Frustrating spins 1/2 and 1 on a 2×5 grid

Sites 1, 3, 5, 6, 8, 10 have spin s = 1/2; sites 2, 4, 7, 9 have spin s = 1. H = Σ J Sᵢ·Sⱼ over 13 bonds:
J = 3 on 1–2, 2–3, 3–4, 4–5, 6–7, 7–8, 8–9, 9–10
J = −1 on 1–6, 2–7, 4–9, 5–10
J = x on 3–8
As x rises from 0, bound the first point x* at which the ground state's total spin changes.

Bounds are rounded outwards (lower ones down, upper ones up), and the intercepts and slopes of the states' lines are rounded up. Percentages come from the printed bounds.

Write H = A + xB. For x ≤ 0, Lieb–Mattis applies to the sublattices {1,3,5,6,8,10} and {2,4,7,9}, of spins 6×1/2 = 3 and 4×1 = 4, so S = 1. Let E be the lowest energy with S = 1, and F that of the other 7 sectors. Certified diagonalization (<0.1 s) gives, at x = 0:
S | multiplets | energy ≥ | slope ⟨B⟩ ≤
0 | 102 | −19.292 | −0.045
1 | 250 | −21.421 | 0.129
2 | 276 | −18.605 | 0.161
3 | 204 | −15.117 | 0.151
4 | 107 | −10.967 | 0.139
The 3 sectors left out have energy ≥ −6.284.

Split B into solvable pieces:
  S₃·S₈ ≥ −(1/2)×(1/2 + 1) = −0.75
So B ≥ −0.75. By Weyl, F ≥ −19.292 − 0.75x while E's state at x = 0 gives E ≤ −21.42 + 0.129x, so x* ≥ 2.128/0.879 ≥ 2.42.

E and F are concave, so they lie above their chords and below their states' lines ⟨A⟩ + x⟨B⟩. The spin holds while one of E's lines is under F's chords, and has changed once one of F's lines is under E's chords. A coarse scan first finds the spin changed at x = 10, so start there.
x = 10: E ≥ −22.251 with line −18.402 − 0.384x, and F ≥ −22.426 (S = 0) with line −16.713 − 0.571x.
  −21.42 + 0.129x minus F's chord is −2.128 at 0 and 2.296 at 10, so x* ≥ 10×2.128/4.424 ≥ 4.81.
  −16.713 − 0.571x minus E's chord is 4.708 at 0 and −0.172 at 10, so x* ≤ 10×4.708/4.88 ≤ 9.65.
x = 7: E ≥ −21.392 with line −20.11 − 0.182x, and F ≥ −20.9 (S = 0) with line −17.854 − 0.435x.
  [0, 7] is safe: at worst, at 7, −21.384 < −20.900.
  −18.402 − 0.384x minus F's chord is −0.19 at 7 and 0.184 at 10, so x* ≥ 7 + 3×0.19/0.374 ≥ 8.52.
  −16.713 − 0.571x minus E's chord is 0.682 at 7 and −0.172 at 10, so x* ≤ 7 + 3×0.682/0.854 ≤ 9.40.
x = 9: E ≥ −21.897 with line −19.002 − 0.321x, and F ≥ −21.873 (S = 0) with line −17.074 − 0.533x.
  [7, 9] is safe: at worst, at 9, −21.891 < −21.873.
  −19.002 − 0.321x minus F's chord is −0.018 at 9 and 0.214 at 10, so x* ≥ 9 + 1×0.018/0.232 ≥ 9.077.
  −17.074 − 0.533x minus E's chord is 0.026 at 9 and −0.153 at 10, so x* ≤ 9 + 1×0.026/0.179 ≤ 9.146.
x = 9.18: E ≥ −21.956 with line −18.894 − 0.333x, and F ≥ −21.97 (S = 0) with line −17.007 − 0.54x.
  −18.894 − 0.333x minus F's chord is −0.018 at 9 and 0.01906 at 9.18, so x* ≥ 9 + 0.18×0.018/0.03706 ≥ 9.087.
  −17.074 − 0.533x minus E's chord is 0.026 at 9 and −0.01094 at 9.18, so x* ≤ 9 + 0.18×0.026/0.03694 ≤ 9.127.
x = 9.1: E ≥ −21.9293 with line −18.9428 − 0.3281x, and F ≥ −21.9262 (S = 0) with line −17.0373 − 0.5372x.
  [9, 9.1] is safe: at worst, at 9.1, −21.928 < −21.927.
  −18.9428 − 0.3281x minus F's chord is −0.00231 at 9.1 and 0.015242 at 9.18, so x* ≥ 9.1 + 0.08×0.00231/0.017552 ≥ 9.1105.
  −17.0373 − 0.5372x minus E's chord is 0.00348 at 9.1 and −0.012796 at 9.18, so x* ≤ 9.1 + 0.08×0.00348/0.016276 ≤ 9.1172.

So 9.1105 ≤ x* ≤ 9.1172. The width is 0.074% of the lower end, and Weyl's bound reached 27% of that end. To first order in x, S = 0 would cross at (−19.292 + 21.421)/(0.129 + 0.045) ≈ 12.2. Classical spins start to cant near 3.68. Further diagonalization finds a ground state with S = 0 at x = 9.14 and 10.